At which order in the interaction does each density-matrix bound fail? Singlet p-xylylene (C₈H₈), (8e, 8o)

The model geometry, chosen for the singlet, is planar D2h, with these bond lengths in Å: C1–C2, C5–C6 1.35; C2–C3, C2–C8, C4–C5, C5–C7 1.45; C3–C4, C7–C8 1.34; C1–H1, C1–H2, C6–H5, C6–H6 1.08; C3–H3, C4–H4, C7–H7, C8–H8 1.08. Angles: C4–C3–C2 122°, H3–C3–C2 117°, H1–C1–C2 122°. H is the Coulomb Hamiltonian of 8 electrons in the 8 active orbitals of a ¹Ag CASSCF/6-31G solution, with 24 inner orbitals (8 ag, 4 b₃g, 7 b₁u, 5 b₂u) kept full. The orbitals listed are the canonical Hartree–Fock orbitals of this H. This finite model is defined by its integrals in double precision, and its lower bounds say nothing about the continuum.

Orbitals (D2h labels; main atomic weights):
1 (b₃u): π(C–C); C3/C4/C7/C8 2p 57%, C2/C5 2p 33%
2 (b₂g): π(C1–C2, C5–C6); C2/C5 2p 51%, C1/C6 2p 39%
3 (b₁g): π(C3–C4, C7–C8); C3/C4/C7/C8 2p 100%
4 (b₃u): mixed π; C1/C6 2p 54%, C3/C4/C7/C8 2p 33%
5 (b₂g): mixed π; C1/C6 2p 52%, C3/C4/C7/C8 2p 35%
6 (au): π*(C3–C4, C7–C8); C3/C4/C7/C8 2p 100%
7 (b₃u): π*(C1–C2, C5–C6); C2/C5 2p 54%, C1/C6 2p 36%
8 (b₂g): π*(C–C); C3/C4/C7/C8 2p 56%, C2/C5 2p 35%

The determinant Φ with occupations |22220000⟩ lies at −307.4354 hartree. E is H's lowest singlet eigenvalue, in millihartree (mEh) from there, and −E will be called the correlation energy. Now let F be Φ's Fock operator and H(λ) = F + λ(H − F), with integrals again in double precision. E(λ) is its lowest singlet eigenvalue minus ⟨Φ|H(λ)|Φ⟩. How do the lower bounds on E(λ)/λ² depend on λ?

Energy bounds are rounded outwards (lower ones down, upper ones up). The gaps and percentages that follow come from the printed numbers.

⟨H⟩ is linear in the one- and two-electron density matrices (the moments), so its minimum under conditions that every state obeys is a lower bound, here certified in interval arithmetic. The minimizing moments are called the optimum. With annihilators a, occupations n = a†a and their total N, ⟨B†B⟩ ≥ 0 for any linear combination B of monomials aa (D), a†a† (Q) or a†a (G). For aaa (T1) or a†aa (T2), the three-electron terms cancel in ⟨B†B + BB†⟩ ≥ 0. The moments are spin-invariant, and obey the sum rules ⟨X(N − 8)⟩ = ⟨XS_z⟩ = 0 for X = 1 or a†a.

The orbital energies are −514, −409, −365, −264, 92, 219, 279, 444 mEh. As λ → 0, E/λ² tends to the MP2 energy. In it, moving electrons i,j → a,b gives −c(x² + y² − xy)/Δ, with the repulsion integrals x = (i,a|j,b) and y = (i,b|j,a), the rise Δ in orbital energies, and c = 1, 2 or 4 orderings of the indices. The largest terms are:
4,4 → 5,5: (4,5|4,5) = 73, so −73²/712 = −7.5
2,4 → 5,7: (2,5|4,7) = −51 and (2,7|4,5) = −29, so −4×(51² + 29² − 51×29)/1044 = −7.5
3,3 → 6,6: (3,6|3,6) = 79, so −79²/1168 = −5.3
1,3 → 5,6: (1,5|3,6) = 39 and (1,6|3,5) = 31, so −4×(39² + 31² − 39×31)/1190 = −4.3
3,4 → 5,6: (3,5|4,6) = −22 and (3,6|4,5) = −36, so −4×(22² + 36² − 22×36)/940 = −4.2
3,4 → 6,8: (3,6|4,8) = 38 and (3,8|4,6) = 28, so −4×(38² + 28² − 38×28)/1292 = −3.6
1,3 → 6,8: (1,6|3,8) = −39 and (1,8|3,6) = −29, so −4×(39² + 29² − 39×29)/1542 = −3.2
From unrounded integrals, all terms add up to −65.05 (uncertified).

Bounds on E/λ², from above by the numerically exact full-CI state Ψ, with each gap as a share of that correlation energy. Pauli caps each spin orbital at one electron, and – was not solved. At λ = 2, the lowest state is no longer one that resembles Φ.
λ | weight of Φ | upper | D+Pauli | DQ | DG | DQG | DQG+T1 | DQG+T1+T2
1/32 | 0.99994 | −66.005 | −62516 (94614%) | −246.4 (273%) | −75.43 (14%) | −74.14 (12%) | −67.997 (3.0%) | –
1/16 | 0.99976 | −66.988 | −31320 (46655%) | −245.1 (266%) | −76.54 (14%) | −75.24 (12%) | −68.977 (3.0%) | –
1/8 | 0.9990 | −69.0511 | −15720 (22666%) | −242.8 (252%) | −78.87 (14%) | −77.55 (12%) | −71.042 (2.9%) | −69.0533 (0.0032%)
1/4 | 0.9953 | −73.6024 | −7917 (10656%) | −239.1 (225%) | −84.06 (14%) | −82.66 (12%) | −75.66 (2.8%) | −73.6126 (0.014%)
1/2 | 0.9750 | −84.8721 | −4018 (4634%) | −235.5 (177%) | −97.06 (14%) | −95.42 (12%) | −87.38 (3.0%) | −84.9298 (0.068%)
1 | 0.801 | −122.344 | −2089 (1607%) | −1055 (762%) | −140.45 (15%) | −137.86 (13%) | −127.11 (3.9%) | −122.944 (0.49%)
2 | 0.000 | −293.396 | −1333 (354%) | −1174 (300%) | −297.25 (1.3%) | −297.08 (1.3%) | −294.337 (0.32%) | −293.646 (0.085%)
−1/2 | 0.9904 | −52.9799 | −5098 (9523%) | −321 (506%) | −61.18 (15%) | −59.99 (13%) | −55.38 (4.5%) | −53.0066 (0.050%)
−1 | 0.972 | −44.9050 | −2941 (6449%) | −1699 (3684%) | −53.25 (19%) | −52.33 (17%) | −48.06 (7.0%) | −45.0351 (0.29%)
seconds at λ = 1 | – | – | 0.07 | 0.09 | 0.1 | 0.2 | 0.4 | 2.0

If a gap in E goes as λᵖ, then doubling λ multiplies the gap in E/λ² by 2ᵖ⁻².
conditions | λ | p
D+Pauli | 1/32 to 1/16 | 2 + log₂(31253.012/62449.995) = 1.0
DQ | 1/32 to 1/16 | 2 + log₂(178.112/180.395) = 2.0
DG | 1/32 to 1/16 | 2 + log₂(9.552/9.425) = 2.0
DQG | 1/32 to 1/16 | 2 + log₂(8.252/8.135) = 2.0
DQG+T1 | 1/32 to 1/16 | 2 + log₂(1.989/1.992) = 2.0
DQG+T1+T2 | 1/8 to 1/4 | 2 + log₂(0.0102/0.0022) = 4.2
To judge by these couplings: D+Pauli fails already at first order; DQ, DG, DQG and DQG+T1 get the second-order (MP2) term wrong; DQG+T1+T2 has an error that falls much faster than λ².

An eigenvalue is the least value of a condition's mean square over B with coefficients of norm 1. These are uncertified, like the moments below (– if above −10⁻⁵).
λ | 1/8 | 1/4 | 1/2 | 1 | 2 | −1/2 | −1
G at the DQ optimum | −0.015 | −0.055 | −0.19 | −3.0 | −3.0 | −0.29 | −3.0
T1 at the DQG optimum | −0.00010 | −0.00047 | −0.0024 | −0.019 | −0.10 | −0.0011 | −0.0041
T2 at the DQG optimum | −0.00025 | −0.0011 | −0.0055 | −0.033 | −0.17 | −0.0023 | −0.0071

At λ = 1/4, the DQ optimum violates G, for example on orbitals 2 [π(C1–C2, C5–C6)] and 4 [mixed π]. Take B₁ = a†₂↑a₄↑ and B₂ = a†₄↓a₂↓.
rounded mean of | Ψ | DQ
B₁†B₁ = (1−n₂↑)n₄↑ = n₄↑ − n₂↑n₄↑ | 0.0009 | −0.0006
B₂†B₂ = n₂↓(1−n₄↓) = n₂↓ − n₂↓n₄↓ | 0.0019 | −0.0006
B₁†B₂ = a†₄↑a₂↑a†₄↓a₂↓ = a†₄↑a†₄↓a₂↓a₂↑ | 0.0006 | 0.0032
The last column's −0.0006 for B₁ is already impossible, and the cross term makes it worse. For B = B₁ − B₂, ⟨B†B⟩ = −0.0006 − 0.0006 − 2×0.0032 = −0.0076, against 0.0016 in Ψ.

At λ = 1/4, the DQG optimum violates T1, for example on orbitals 1 [π(C–C)], 3 [π(C3–C4, C7–C8)], 4 [mixed π] and 6 [π*(C3–C4, C7–C8)]. Take B₁ = a₆↑a₄↑a₃↑ and B₂ = a₆↑a₃↑a₁↑ (braces are anticommutators).
rounded mean of | Ψ | DQG
{B₁†, B₁} = n₃↑n₄↑n₆↑ + (1−n₃↑)(1−n₄↑)(1−n₆↑) = 1 − n₃↑ − n₄↑ − n₆↑ + n₃↑n₄↑ + n₃↑n₆↑ + n₄↑n₆↑ | 0.00022 | 0.00022
{B₂†, B₂} = n₁↑n₃↑n₆↑ + (1−n₁↑)(1−n₃↑)(1−n₆↑) | 0.00019 | −0.00001
{B₁†, B₂} = −[n₃↑n₆↑ − (1−n₃↑)(1−n₆↑)]a†₄↑a₁↑ = (1 − n₃↑ − n₆↑)a†₄↑a₁↑ | −0.00019 | −0.00017
The last column's −0.00001 for B₂ is already impossible, and the cross term makes it worse. For B = B₁ + B₂, ⟨B†B + BB†⟩ = 0.00022 − 0.00001 − 2×0.00017 = −0.00013, against 0.00003 in Ψ.

At λ = 1/4, the DQG optimum violates T2, for example on orbitals 2 [π(C1–C2, C5–C6)], 3 [π(C3–C4, C7–C8)], 4, 5 [mixed π], 6 [π*(C3–C4, C7–C8)] and 7 [π*(C1–C2, C5–C6)]. Take B₁ = a†₃↓a₇↑a₄↑, B₂ = a†₃↓a₅↑a₂↑ and B₃ = a†₆↓a₇↑a₅↑.
rounded mean of | Ψ | DQG
{B₁†, B₁} = (1−n₃↓)n₄↑n₇↑ + n₃↓(1−n₄↑)(1−n₇↑) = n₃↓ − n₃↓n₄↑ − n₃↓n₇↑ + n₄↑n₇↑ | 0.00124 | 0.00116
{B₂†, B₂} = n₂↑(1−n₃↓)n₅↑ + (1−n₂↑)n₃↓(1−n₅↑) | 0.00076 | 0.00053
{B₃†, B₃} = n₅↑(1−n₆↓)n₇↑ + (1−n₅↑)n₆↓(1−n₇↑) | 0.00083 | 0.00031
{B₁†, B₂} = [(1−n₃↓) + n₃↓]a†₄↑a†₇↑a₅↑a₂↑ = a†₄↑a†₇↑a₅↑a₂↑ | 0.00037 | 0.00029
{B₁†, B₃} = [n₇↑ + (1−n₇↑)]a†₄↑a†₆↓a₅↑a₃↓ = a†₄↑a†₆↓a₅↑a₃↓ | 0.00011 | 0.00023
{B₂†, B₃} = −[n₅↑ + (1−n₅↑)]a†₂↑a†₆↓a₇↑a₃↓ = −a†₂↑a†₆↓a₇↑a₃↓ | −0.00025 | −0.00042
For B = B₁ − 2B₂ − 2B₃, the last column gives ⟨B†B + BB†⟩ = 0.00116 + 4×0.00053 + 4×0.00031 − 4×0.00029 − 4×0.00023 − 8×0.00042 = −0.00092, against 0.00368 in Ψ.

At λ = 2, the DQ optimum violates G, for example on orbitals 3 [π(C3–C4, C7–C8)] and 6 [π*(C3–C4, C7–C8)]. For B = a†₃↑a₆↑, B†B = (1−n₃↑)n₆↑ = n₆↑ − n₃↑n₆↑ has the mean 0.183 in Ψ, but −1.000 in that optimum.

At λ = −1, the DG optimum violates Q, for example on orbitals 1 [π(C–C)], 3 [π(C3–C4, C7–C8)], 4, 5 [mixed π] and 6 [π*(C3–C4, C7–C8)]. Take B₁ = a†₄↑a†₆↑, B₂ = a†₃↑a†₅↑ and B₃ = a†₁↑a†₆↑.
rounded mean of | Ψ | DG
B₁†B₁ = (1−n₄↑)(1−n₆↑) = 1 − n₄↑ − n₆↑ + n₄↑n₆↑ | 0.0098 | 0.0100
B₂†B₂ = (1−n₃↑)(1−n₅↑) = 1 − n₃↑ − n₅↑ + n₃↑n₅↑ | 0.0056 | 0.0043
B₃†B₃ = (1−n₁↑)(1−n₆↑) = 1 − n₁↑ − n₆↑ + n₁↑n₆↑ | 0.0028 | 0.0021
B₁†B₂ = a₆↑a₄↑a†₃↑a†₅↑ = a†₃↑a†₅↑a₆↑a₄↑ | 0.0031 | 0.0043
B₁†B₃ = −(1 − n₆↑)a†₁↑a₄↑ | 0.0007 | 0.0017
B₂†B₃ = a₅↑a₃↑a†₁↑a†₆↑ = a†₁↑a†₆↑a₅↑a₃↑ | −0.0021 | −0.0023
For B = B₁ − 2B₂ − 2B₃, the last column gives ⟨B†B⟩ = 0.0100 + 4×0.0043 + 4×0.0021 − 4×0.0043 − 4×0.0017 − 8×0.0023 = −0.0068, against 0.0114 in Ψ.

The DQ gap is 52 times the DG gap with repulsion (λ = 1), and 198 times it with attraction (λ = −1).